# Ruling out fractional charges with products of consecutive integers: 13 electrons in 8 orbitals of F···Cl···OCHO with Cl 1.63 Å from F and 3.86 Å from O3

The reacting complex F···Cl···OCHO, with Cl 1.63 Å from F and 3.86 Å from O3, in a straight line. It lies in the xy plane. We keep 13 electrons in 8 atom-centred combinations of ROHF/6-31G orbitals of the doublet, and freeze the other 36. They are 1 = pz(O3), 2 = p(Cl→F), 3 = sp(F→Cl), 4 = pz(F), 5 = p(F), 6 = p(Cl), 7 = pz(Cl), 8 = p(O3). Only h_pp and the Coulomb integrals (pp|qq) are kept, with the mean field of the other repulsion integrals included in h.

H = Σ h_pq E_pq + ½ Σ (pq|rs) (E_pq E_rs − δ_qr E_ps), where E_pq = a†_p↑ a_q↑ + a†_p↓ a_q↓. It is defined by these rounded integrals, in units of 5 millihartree, with h_pq = h_qp and (pq|rs) = (qp|rs) = (rs|pq). Any others are zero.
h11 = −637, h22 = −968, h33 = −1307, h44 = −1213, h55 = −1213, h66 = −871, h77 = −871, h88 = −646
(11|11) = 147, (11|22) = 27, (11|33) = 20, (11|44) = 19, (11|55) = 19, (11|66) = 27, (11|77) = 27, (11|88) = 137, (22|22) = 118, (22|33) = 84, (22|44) = 72, (22|55) = 72, (22|66) = 100, (22|77) = 100, (22|88) = 27, (33|33) = 205, (33|44) = 171, (33|55) = 171, (33|66) = 64, (33|77) = 64, (33|88) = 20, (44|44) = 184, (44|55) = 165, (44|66) = 58, (44|77) = 58, (44|88) = 19, (55|55) = 184, (55|66) = 58, (55|77) = 58, (55|88) = 19, (66|66) = 109, (66|77) = 97, (66|88) = 27, (77|77) = 109, (77|88) = 27, (88|88) = 158

Proved bounds with decimals are rounded down, and the gaps between bounds come from the printed numbers. Means, estimates and other approximate numbers below are rounded one at a time, so a list of them can miss its exact total in the last digit, and one that shows as zero may just be small. The bounds and gains that are used to compare choices come from unrounded coefficients, so a proof with rounded ones can differ from them. Choices that are combined are tuned again together, so their gains do not simply add.

With no hopping, H depends only on the occupations n_p, which are 0, 1 or 2 and add up to 13:
H = Σ h_pp n_p + ½ Σ (pp|pp) n_p (n_p − 1) + Σ_{p<q} (pp|qq) n_p n_q.
Its lowest value E belongs to the best way of assigning whole electrons to the atoms' orbitals. Finding that is hard in general, and a lower bound that is to stay tight as a real molecule's bonds are pulled apart has to solve a problem of this type. The aim is to prove which assignment is best without listing them all.

## Letting the occupations be any real numbers

Eliminate n8 with the total, and complete the square in each of the others. The weights are all positive, and the constant that is left gives E ≥ −7182.90. All the squares vanish when every orbital has the same potential, as in electronegativity equalization, which happens at
n ≈ (1.61, 1.36, 2.23, 1.51, 1.51, 1.66, 1.66, 1.46).

## A good assignment

Rounding these so as to keep their total gives the occupations 21212221, with the energy −7165. Now try moving one electron at a time.
From 21212221, the best moves change the energy by 2 for 1 → 8, 0 for 5 → 4, 0 for 6 → 2 and 0 for 7 → 2. None of them lowers it, so E ≤ −7165.

## Using that they are integers

Any sum q of occupations, with signs, is an integer, so (q − k)(q − k − 1) ≥ 0 for every integer k. Products of any two of the n_p and 2 − n_p are nonnegative too. We may subtract positive multiples of these from H, so long as its quadratic part stays positive, and complete the squares again. A product can help only if it is negative where the bound is now reached. And if the proof is to be exact, the product must be zero for the best assignment.

So in each round we use the unrounded occupations to evaluate (q − k)(q − k − 1) for every short sum q, with the k that makes it lowest, and every product of two of the n_p and 2 − n_p. Each table below has up to ten of the negative ones, picked to favour those that are short, strongly negative, and zero for our assignment. Rounding their tuned multiples can make the quadratic part negative, so we try five choices of safety margin and number of decimals, and keep the first whose bound rounds up to the highest integer.

## Round 1

With sums of up to four occupations, there are 968 products to choose from.

| product | its value there | gain, if it alone is added (computed) |
| --- | --- | --- |
| (n1 − 1)(n1 − 2) | −0.24 | 2.2 |
| (n2 − 1)(n2 − 2) | −0.23 | 1.2 |
| (n3 − 2)(n3 − 3) | −0.18 | 0.9 |
| (n4 − 1)(n4 − 2) | −0.25 | 3.5 |
| (n5 − 1)(n5 − 2) | −0.25 | 3.5 |
| (n6 − 1)(n6 − 2) | −0.22 | 1.0 |
| (n7 − 1)(n7 − 2) | −0.22 | 1.0 |
| (n8 − 1)(n8 − 2) | −0.25 | 3.2 |
| n3 (2 − n3) | −0.51 | 0.9 |
| (n2 + n3 − 3)(n2 + n3 − 4) | −0.24 | 1.3 |

Each of these is zero for 21212221.

Tuning all the multiples together, and leaving out those that add little, subtract
4.3(n2 − 1)(n2 − 2) + 8.1(n3 − 2)(n3 − 3) + 9.4(n4 − 1)(n4 − 2) + 9.4(n5 − 1)(n5 − 2) + 5.9(n6 − 1)(n6 − 2) + 5.9(n7 − 1)(n7 − 2) + 13.5(n8 − 1)(n8 − 2)
Completing the squares exactly then gives E ≥ −7171.14.

## Round 2

With the best multiples the quadratic part becomes flat in some directions, so the bound is now reached on a whole line or plane, and what matters is a product's mean over a distribution there. The distribution that the products so far can't rule out has means and variances of about
(2.01, 1.00, 2.00, 1.64, 1.64, 1.85, 1.85, 1.00) and (0.00, 0.00, 0.00, 0.23, 0.23, 0.13, 0.13, 0.00).

| product | its mean there | gain, if it alone is added (computed) |
| --- | --- | --- |
| (n4 + n5 − 3)(n4 + n5 − 4) | −0.20 | 0.5 |
| (n6 + n7 − 3)(n6 + n7 − 4) | −0.21 | 0.7 |
| (n1 + n4 + n5 − 5)(n1 + n4 + n5 − 6) | −0.21 | 0.2 |
| (n1 + n6 + n7 − 5)(n1 + n6 + n7 − 6) | −0.20 | 0.2 |
| (n2 + n4 + n5 − 4)(n2 + n4 + n5 − 5) | −0.20 | 0.2 |
| (n2 + n6 + n7 − 4)(n2 + n6 + n7 − 5) | −0.21 | 4.3 |
| (n3 + n4 + n5 − 5)(n3 + n4 + n5 − 6) | −0.20 | 5.2 |
| (n3 + n6 + n7 − 5)(n3 + n6 + n7 − 6) | −0.21 | 0.2 |
| (n4 + n5 + n8 − 4)(n4 + n5 + n8 − 5) | −0.20 | 0.3 |
| (n6 + n7 + n8 − 4)(n6 + n7 + n8 − 5) | −0.21 | 0.2 |

Each of these is zero for 21212221.

Tuning all the multiples together, and leaving out those that add little, subtract in all
2.6(n2 − 1)(n2 − 2) + 4.9(n3 − 2)(n3 − 3) + 9.4(n4 − 1)(n4 − 2) + 9.4(n5 − 1)(n5 − 2) + 5.9(n6 − 1)(n6 − 2) + 5.9(n7 − 1)(n7 − 2) + 13.4(n8 − 1)(n8 − 2) + 3.5(n6 + n7 − 3)(n6 + n7 − 4) + 12.3(n2 + n6 + n7 − 4)(n2 + n6 + n7 − 5) + 24.4(n3 + n4 + n5 − 5)(n3 + n4 + n5 − 6)
Completing the squares exactly then gives E ≥ −7165.46.

## Result

Every assignment has an integer energy, so the bound can be rounded up. That proves that E = −7165 exactly for this Hamiltonian, and that no assignment is better than 21212221. Letting the occupations be any real numbers made the first bound too low by about 90 millihartree.

# The same method for 13 electrons in 8 orbitals of F···Cl···OCHO with Cl 2.00 Å from F and 2.09 Å from O3

The reacting complex F···Cl···OCHO, with Cl 2.00 Å from F and 2.09 Å from O3, in a straight line. It lies in the xy plane. We keep 13 electrons in 8 atom-centred combinations of ROHF/6-31G orbitals of the doublet, and freeze the other 36. They are 1 = pz(O3), 2 = p(Cl→F), 3 = p(F→Cl), 4 = pz(F), 5 = p(F), 6 = p(Cl), 7 = pz(Cl), 8 = p(O3). Only h_pp and the Coulomb integrals (pp|qq) are kept, with the mean field of the other repulsion integrals included in h.

H = Σ h_pq E_pq + ½ Σ (pq|rs) (E_pq E_rs − δ_qr E_ps), where E_pq = a†_p↑ a_q↑ + a†_p↓ a_q↓. It is defined by these rounded integrals, in units of 5 millihartree, with h_pq = h_qp and (pq|rs) = (qp|rs) = (rs|pq). Any others are zero.
h11 = −778, h22 = −950, h33 = −1201, h44 = −1165, h55 = −1165, h66 = −884, h77 = −884, h88 = −794
(11|11) = 149, (11|22) = 50, (11|33) = 27, (11|44) = 25, (11|55) = 25, (11|66) = 46, (11|77) = 47, (11|88) = 138, (22|22) = 113, (22|33) = 65, (22|44) = 59, (22|55) = 59, (22|66) = 98, (22|77) = 98, (22|88) = 52, (33|33) = 185, (33|44) = 164, (33|55) = 164, (33|66) = 53, (33|77) = 53, (33|88) = 28, (44|44) = 183, (44|55) = 165, (44|66) = 49, (44|77) = 49, (44|88) = 26, (55|55) = 183, (55|66) = 49, (55|77) = 49, (55|88) = 26, (66|66) = 109, (66|77) = 97, (66|88) = 49, (77|77) = 109, (77|88) = 49, (88|88) = 158

With no hopping, H depends only on the occupations n_p, which are 0, 1 or 2 and add up to 13:
H = Σ h_pp n_p + ½ Σ (pp|pp) n_p (n_p − 1) + Σ_{p<q} (pp|qq) n_p n_q.
Its lowest value E belongs to the best way of assigning whole electrons to the atoms' orbitals.

## Letting the occupations be any real numbers

Eliminate n8 with the total, and complete the square in each of the others. The weights are all positive, and the constant that is left gives E ≥ −7208.32. All the squares vanish when every orbital has the same potential, as in electronegativity equalization, which happens at
n ≈ (1.85, 1.28, 1.98, 1.61, 1.61, 1.80, 1.65, 1.22).

## A good assignment

Rounding these so as to keep their total gives the occupations 21212221, with the energy −7197. Now try moving one electron at a time.
From 21212221, the best moves change the energy by 8 for 3 → 4, 0 for 5 → 4, 5 for 6 → 2 and 3 for 7 → 2. None of them lowers it, so E ≤ −7197.

## Round 1

With sums of up to four occupations, there are 968 products to choose from.

| product | its value there | gain, if it alone is added (computed) |
| --- | --- | --- |
| (n2 − 1)(n2 − 2) | −0.20 | 0.7 |
| (n4 − 1)(n4 − 2) | −0.24 | 2.1 |
| (n5 − 1)(n5 − 2) | −0.24 | 2.1 |
| (n6 − 1)(n6 − 2) | −0.16 | 0.4 |
| (n7 − 1)(n7 − 2) | −0.23 | 1.1 |
| (n8 − 1)(n8 − 2) | −0.17 | 0.7 |
| (n1 + n4 − 3)(n1 + n4 − 4) | −0.25 | 1.5 |
| (n1 + n5 − 3)(n1 + n5 − 4) | −0.25 | 1.5 |
| (n1 + n7 − 3)(n1 + n7 − 4) | −0.25 | 1.5 |
| (n2 + n8 − 2)(n2 + n8 − 3) | −0.25 | 1.4 |

Each of these is zero for 21212221.

Tuning all the multiples together, and leaving out those that add little, subtract
8.9(n4 − 1)(n4 − 2) + 8.9(n5 − 1)(n5 − 2) + 4.2(n6 − 1)(n6 − 2) + 7.3(n7 − 1)(n7 − 2) + 6.3(n8 − 1)(n8 − 2)
Completing the squares exactly then gives E ≥ −7201.33.

## Round 2

With the best multiples the quadratic part becomes flat in some directions, so the bound is now reached on a whole line or plane, and what matters is a product's mean over a distribution there. The distribution that the products so far can't rule out has means and variances of about
(2.04, 1.11, 1.90, 1.65, 1.65, 1.87, 1.77, 1.00) and (0.00, 0.01, 0.00, 0.23, 0.23, 0.11, 0.18, 0.00).

| product | its mean there | gain, if it alone is added (computed) |
| --- | --- | --- |
| (n2 − 1)(n2 − 2) | −0.09 | 0.1 |
| (n3 − 1)(n3 − 2) | −0.09 | 0.1 |
| (n4 + n5 − 3)(n4 + n5 − 4) | −0.21 | 0.9 |
| (n6 + n7 − 3)(n6 + n7 − 4) | −0.22 | 0.8 |
| (n1 + n4 + n5 − 5)(n1 + n4 + n5 − 6) | −0.22 | 0.8 |
| (n1 + n6 + n7 − 5)(n1 + n6 + n7 − 6) | −0.21 | 0.6 |
| (n2 + n4 + n5 − 4)(n2 + n4 + n5 − 5) | −0.23 | 0.6 |
| (n3 + n6 + n7 − 5)(n3 + n6 + n7 − 6) | −0.24 | 0.7 |
| (n4 + n5 + n8 − 4)(n4 + n5 + n8 − 5) | −0.21 | 0.9 |
| (n6 + n7 + n8 − 4)(n6 + n7 + n8 − 5) | −0.22 | 0.6 |

Each of these is zero for 21212221.

Tuning all the multiples together, and leaving out those that add little, subtract in all
8.9(n4 − 1)(n4 − 2) + 8.9(n5 − 1)(n5 − 2) + 2.8(n7 − 1)(n7 − 2) + 8.3(n8 − 1)(n8 − 2) + 8.2(n6 + n7 − 3)(n6 + n7 − 4) + 3.9(n1 + n4 + n5 − 5)(n1 + n4 + n5 − 6)
Completing the squares exactly then gives E ≥ −7199.91.

## Round 3

With the best multiples the quadratic part becomes flat in some directions, so the bound is now reached on a whole line or plane, and what matters is a product's mean over a distribution there. The distribution that the products so far can't rule out has means and variances of about
(1.99, 0.99, 2.03, 1.58, 1.58, 1.88, 1.92, 1.03) and (0.04, 0.13, 0.02, 0.24, 0.24, 0.02, 0.08, 0.03).

| product | its mean there | gain, if it alone is added (computed) |
| --- | --- | --- |
| (n6 − 1)(n6 − 2) | −0.09 | 0.1 |
| (n1 + n6 − 3)(n1 + n6 − 4) | −0.11 | 0.0 |
| (n3 − n6)(n3 − n6 − 1) | −0.13 | 0.1 |
| (n4 + n5 − 3)(n4 + n5 − 4) | −0.11 | 0.2 |
| (n6 − n8)(n6 − n8 − 1) | −0.12 | 0.1 |
| (n2 + n6 + n7 − 4)(n2 + n6 + n7 − 5) | −0.17 | 1.7 |
| (n3 + n4 + n5 − 5)(n3 + n4 + n5 − 6) | −0.16 | 2.7 |
| (n4 + n5 + n8 − 4)(n4 + n5 + n8 − 5) | −0.15 | 0.2 |
| (n3 + n4 + n5 − n6 − 3)(n3 + n4 + n5 − n6 − 4) | −0.19 | 0.9 |
| (n4 + n5 + n8 − n6 − 2)(n4 + n5 + n8 − n6 − 3) | −0.20 | 0.2 |

Each of these is zero for 21212221.

Tuning all the multiples together, and leaving out those that add little, subtract in all
8.9(n4 − 1)(n4 − 2) + 8.9(n5 − 1)(n5 − 2) + 2(n7 − 1)(n7 − 2) + 8.4(n8 − 1)(n8 − 2) + 7.9(n6 + n7 − 3)(n6 + n7 − 4) + 3(n1 + n4 + n5 − 5)(n1 + n4 + n5 − 6) + 6.2(n2 + n6 + n7 − 4)(n2 + n6 + n7 − 5) + 23.9(n3 + n4 + n5 − 5)(n3 + n4 + n5 − 6)
Completing the squares exactly then gives E ≥ −7197.06.

## Result

Every assignment has an integer energy, so the bound can be rounded up. That proves that E = −7197 exactly for this Hamiltonian, and that no assignment is better than 21212221. Letting the occupations be any real numbers made the first bound too low by about 57 millihartree.

# The same method for 13 electrons in 8 orbitals of F···Cl···OCHO with Cl 2.79 Å from F and 1.78 Å from O3

The reacting complex F···Cl···OCHO, with Cl 2.79 Å from F and 1.78 Å from O3, in a straight line. It lies in the xy plane. We keep 13 electrons in 8 atom-centred combinations of ROHF/6-31G orbitals of the doublet, and freeze the other 36. They are 1 = pz(O3), 2 = p(F), 3 = pz(F), 4 = p(Cl→O3), 5 = sp(O3→Cl), 6 = p(Cl), 7 = pz(Cl), 8 = p′(F). Only h_pp and the Coulomb integrals (pp|qq) are kept, with the mean field of the other repulsion integrals included in h.

H = Σ h_pq E_pq + ½ Σ (pq|rs) (E_pq E_rs − δ_qr E_ps), where E_pq = a†_p↑ a_q↑ + a†_p↓ a_q↓. It is defined by these rounded integrals, in units of 5 millihartree, with h_pq = h_qp and (pq|rs) = (qp|rs) = (rs|pq). Any others are zero.
h11 = −820, h22 = −1083, h33 = −1078, h44 = −902, h55 = −902, h66 = −844, h77 = −844, h88 = −1092
(11|11) = 147, (11|22) = 23, (11|33) = 23, (11|44) = 64, (11|55) = 143, (11|66) = 52, (11|77) = 53, (11|88) = 23, (22|22) = 184, (22|33) = 166, (22|44) = 39, (22|55) = 24, (22|66) = 38, (22|77) = 38, (22|88) = 168, (33|33) = 185, (33|44) = 37, (33|55) = 24, (33|66) = 37, (33|77) = 37, (33|88) = 169, (44|44) = 116, (44|55) = 76, (44|66) = 99, (44|77) = 99, (44|88) = 37, (55|55) = 178, (55|66) = 60, (55|77) = 60, (55|88) = 24, (66|66) = 109, (66|77) = 96, (66|88) = 37, (77|77) = 108, (77|88) = 37, (88|88) = 190

With no hopping, H depends only on the occupations n_p, which are 0, 1 or 2 and add up to 13:
H = Σ h_pp n_p + ½ Σ (pp|pp) n_p (n_p − 1) + Σ_{p<q} (pp|qq) n_p n_q.
Its lowest value E belongs to the best way of assigning whole electrons to the atoms' orbitals.

## Letting the occupations be any real numbers

Eliminate n8 with the total, and complete the square in each of the others. The weights are all positive, and the constant that is left gives E ≥ −6969.96. All the squares vanish when every orbital has the same potential, as in electronegativity equalization, which happens at
n ≈ (1.58, 1.65, 1.57, 1.58, 1.59, 1.62, 1.58, 1.82).

## A good assignment

Rounding these so as to keep their total gives the occupations 22112212, with the energy −6921. Now try moving one electron at a time.
From 22112212, the best moves change the energy by −33 for 1 → 4, −34 for 1 → 7, −34 for 5 → 4 and −30 for 5 → 7. Take 1 → 7.
From 12112222, the best moves change the energy by 2 for 2 → 3, 4 for 5 → 1, 1 for 6 → 4 and 1 for 7 → 4. None of them lowers it, so E ≤ −6955.

## Round 1

With sums of up to four occupations, there are 968 products to choose from.

| product | its value there | gain, if it alone is added (computed) |
| --- | --- | --- |
| (n1 − 1)(n1 − 2) | −0.24 | 2.9 |
| (n2 − 1)(n2 − 2) | −0.23 | 1.7 |
| (n3 − 1)(n3 − 2) | −0.25 | 2.5 |
| (n4 − 1)(n4 − 2) | −0.24 | 1.6 |
| (n5 − 1)(n5 − 2) | −0.24 | 3.0 |
| (n6 − 1)(n6 − 2) | −0.23 | 1.4 |
| (n7 − 1)(n7 − 2) | −0.24 | 1.6 |
| (n8 − 1)(n8 − 2) | −0.15 | 0.4 |
| (n2 + n8 − 3)(n2 + n8 − 4) | −0.25 | 2.9 |
| (n6 + n8 − 3)(n6 + n8 − 4) | −0.25 | 1.1 |

Each of these is zero for 12112222.

Tuning all the multiples together, and leaving out those that add little, subtract
9(n1 − 1)(n1 − 2) + 6(n2 − 1)(n2 − 2) + 11(n3 − 1)(n3 − 2) + 4(n4 − 1)(n4 − 2) + 7(n5 − 1)(n5 − 2) + 6(n6 − 1)(n6 − 2) + 5(n7 − 1)(n7 − 2)
Completing the squares exactly then gives E ≥ −6958.60.

## Round 2

With the best multiples the quadratic part becomes flat in some directions, so the bound is now reached on a whole line or plane, and what matters is a product's mean over a distribution there. The distribution that the products so far can't rule out has means and variances of about
(1.61, 1.81, 1.45, 1.41, 1.59, 2.00, 1.35, 1.77) and (0.24, 0.15, 0.25, 0.24, 0.24, 0.00, 0.23, 0.01).

| product | its mean there | gain, if it alone is added (computed) |
| --- | --- | --- |
| (n8 − 1)(n8 − 2) | −0.16 | 0.3 |
| (n1 + n2 − 3)(n1 + n2 − 4) | −0.24 | 0.1 |
| (n1 + n5 − 3)(n1 + n5 − 4) | −0.16 | 2.0 |
| (n2 + n3 − 3)(n2 + n3 − 4) | −0.18 | 0.3 |
| (n2 + n4 − 3)(n2 + n4 − 4) | −0.16 | 0.1 |
| (n2 − n7)(n2 − n7 − 1) | −0.24 | 0.1 |
| (n3 + n7 − 2)(n3 + n7 − 3) | −0.16 | 0.0 |
| (n4 + n7 − 2)(n4 + n7 − 3) | −0.18 | 0.1 |
| (n6 + n8 − 3)(n6 + n8 − 4) | −0.16 | 0.2 |
| (n4 + n7 + n8 − 4)(n4 + n7 + n8 − 5) | −0.24 | 0.2 |

Each of these is zero for 12112222.

Tuning all the multiples together, and leaving out those that add little, subtract in all
10(n1 − 1)(n1 − 2) + 7(n2 − 1)(n2 − 2) + 9(n3 − 1)(n3 − 2) + 5(n4 − 1)(n4 − 2) + 6(n5 − 1)(n5 − 2) + 6(n6 − 1)(n6 − 2) + 5(n7 − 1)(n7 − 2) + 21(n1 + n5 − 3)(n1 + n5 − 4) + 5(n2 + n3 − 3)(n2 + n3 − 4)
Completing the squares exactly then gives E ≥ −6955.97.

## Result

Every assignment has an integer energy, so the bound can be rounded up. That proves that E = −6955 exactly for this Hamiltonian, and that no assignment is better than 12112222. Letting the occupations be any real numbers made the first bound too low by about 75 millihartree.